A particle in a convex octagon

The vertices are A(0, 0), B(2, 0), C(5, 1), D(7, 3), E(7, 5), F(6, 6), G(3, 6) and H(1, 4). Bound the lowest eigenvalue λ of the continuum −∇² with hard walls.

Bounds are rounded outwards (lower ones down, upper ones up), and mean energies are rounded up. Gaps and errors come from the printed bounds.

Each side has a linear function d that vanishes on it, and a point's distance from it is d/|∇d|.

side | function | length | value at (4, 3) | length/distance
AB | d₁ = y | 2 | 3 | 2/3
BC | d₂ = 3y + 2 − x | √10 | 7 | 10/7
CD | d₃ = y + 4 − x | 2√2 | 3 | 4/3
DE | d₄ = 7 − x | 2 | 3 | 2/3
EF | d₅ = 12 − x − y | √2 | 5 | 2/5
FG | d₆ = 6 − y | 3 | 3 | 1
GH | d₇ = x + 3 − y | 2√2 | 4 | 1
HA | d₈ = 4x − y | √17 | 13 | 17/13

The area is S = 30, the perimeter P = 21.3565, and the last column adds up to Q = 7.8029. As d₃ + d₇ = 7, the inradius is R ≤ 7/(√2 + √2) ≤ 2.475. With j = 2.4048255… the first zero of J₀, the classical inequalities for convex regions give:

name | inequality | bound
Hersch | λ ≥ (π/2R)² | 0.4027
Makai | λ ≥ (πP/4S)² | 0.3126
Faber–Krahn | λ ≥ πj²/S | 0.6056
Pólya–Szegő | λ ≤ j²Q/2S | 0.7521
Pólya | λ ≤ (πP/2S)² | 1.251

Next, |∇ψ|² = (7/40)(∂xψ + 2∂yψ)² + (5/72)(3∂xψ − 2∂yψ)² + (1/45)(3∂xψ + ∂yψ)². The longest chords in these directions are 3×(1, 2) (between G and A), (7/5)×(3, −2) (between H and (26/5, 6/5)) and (25/11)×(3, 1) (between D and (2/11, 8/11)). On a chord t×v, the squared derivative along v costs at least π²/t², so λ ≥ π²(7/360 + 125/3528 + 121/28125) ≥ 0.5840.

Barta's bound is the infimum of −∇²φ/φ for a positive φ. With φ = d₁^0.6 d₂^0.4 d₃^0.5 d₄^0.5 d₅^0.3 d₆^0.8 d₇^0.3 d₈^0.7 that ratio is

0.24/d₁² + 2.4/d₂² + 0.5/d₃² + 0.25/d₄² + 0.42/d₅² + 0.16/d₆² + 0.42/d₇² + 3.57/d₈² − 1.44/(d₁d₂) − 0.6/(d₁d₃) + 0.36/(d₁d₅) + 0.96/(d₁d₆) + 0.36/(d₁d₇) + 0.84/(d₁d₈) − 1.6/(d₂d₃) − 0.4/(d₂d₄) + 0.48/(d₂d₅) + 1.92/(d₂d₆) + 0.96/(d₂d₇) + 3.92/(d₂d₈) − 0.5/(d₃d₄) + 0.8/(d₃d₆) + 0.6/(d₃d₇) + 3.5/(d₃d₈) − 0.3/(d₄d₅) + 0.3/(d₄d₇) + 2.8/(d₄d₈) − 0.48/(d₅d₆) + 1.26/(d₅d₈) − 0.48/(d₆d₇) − 1.12/(d₆d₈) − 2.1/(d₇d₈).

Exact Bernstein coefficients on 11 triangles show it to be at least 0.501. At (4.1, 3.1), where d = (3.1, 7.2, 3, 2.9, 4.8, 2.9, 4, 13.3), it is 0.5029. This bound is below Faber–Krahn's.

Crouzeix–Raviart elements prove λ₂ ≥ 1.37, so Temple's bound is mean − variance/(1.37 − mean). The trial states are d₁d₂d₃d₄d₅d₆d₇d₈ times a polynomial. The mean energy and variance below belong to the polynomial that is best for Temple, and Rayleigh's upper bound has its own.

degree | terms | mean | variance | Temple | Rayleigh | gap/Rayleigh | time
0 | 1 | 0.8313 | 0.598 | no bound | 0.8313 | – | 10 ms
1 | 3 | 0.7870 | 0.488 | no bound | 0.7806 | – | 10 ms
2 | 6 | 0.7352 | 0.39616 | 0.1111 | 0.7134 | 84% | 10 ms
4 | 15 | 0.7233 | 0.296644 | 0.2645 | 0.6914 | 62% | 20 ms
6 | 28 | 0.7166 | 0.2253 | 0.3717 | 0.6855 | 46% | 40 ms
8 | 45 | 0.7098 | 0.18004 | 0.4370 | 0.6836 | 36% | 60 ms

Lehmann–Goerisch with 1121 quintic finite-element functions gives 0.6819088 ≤ λ ≤ 0.6819110. Measured from the latter, Temple's error at degree 8 is about 150 times Rayleigh's. At B, with 161.6°, ψ grows as r^1.11, but these polynomials as r².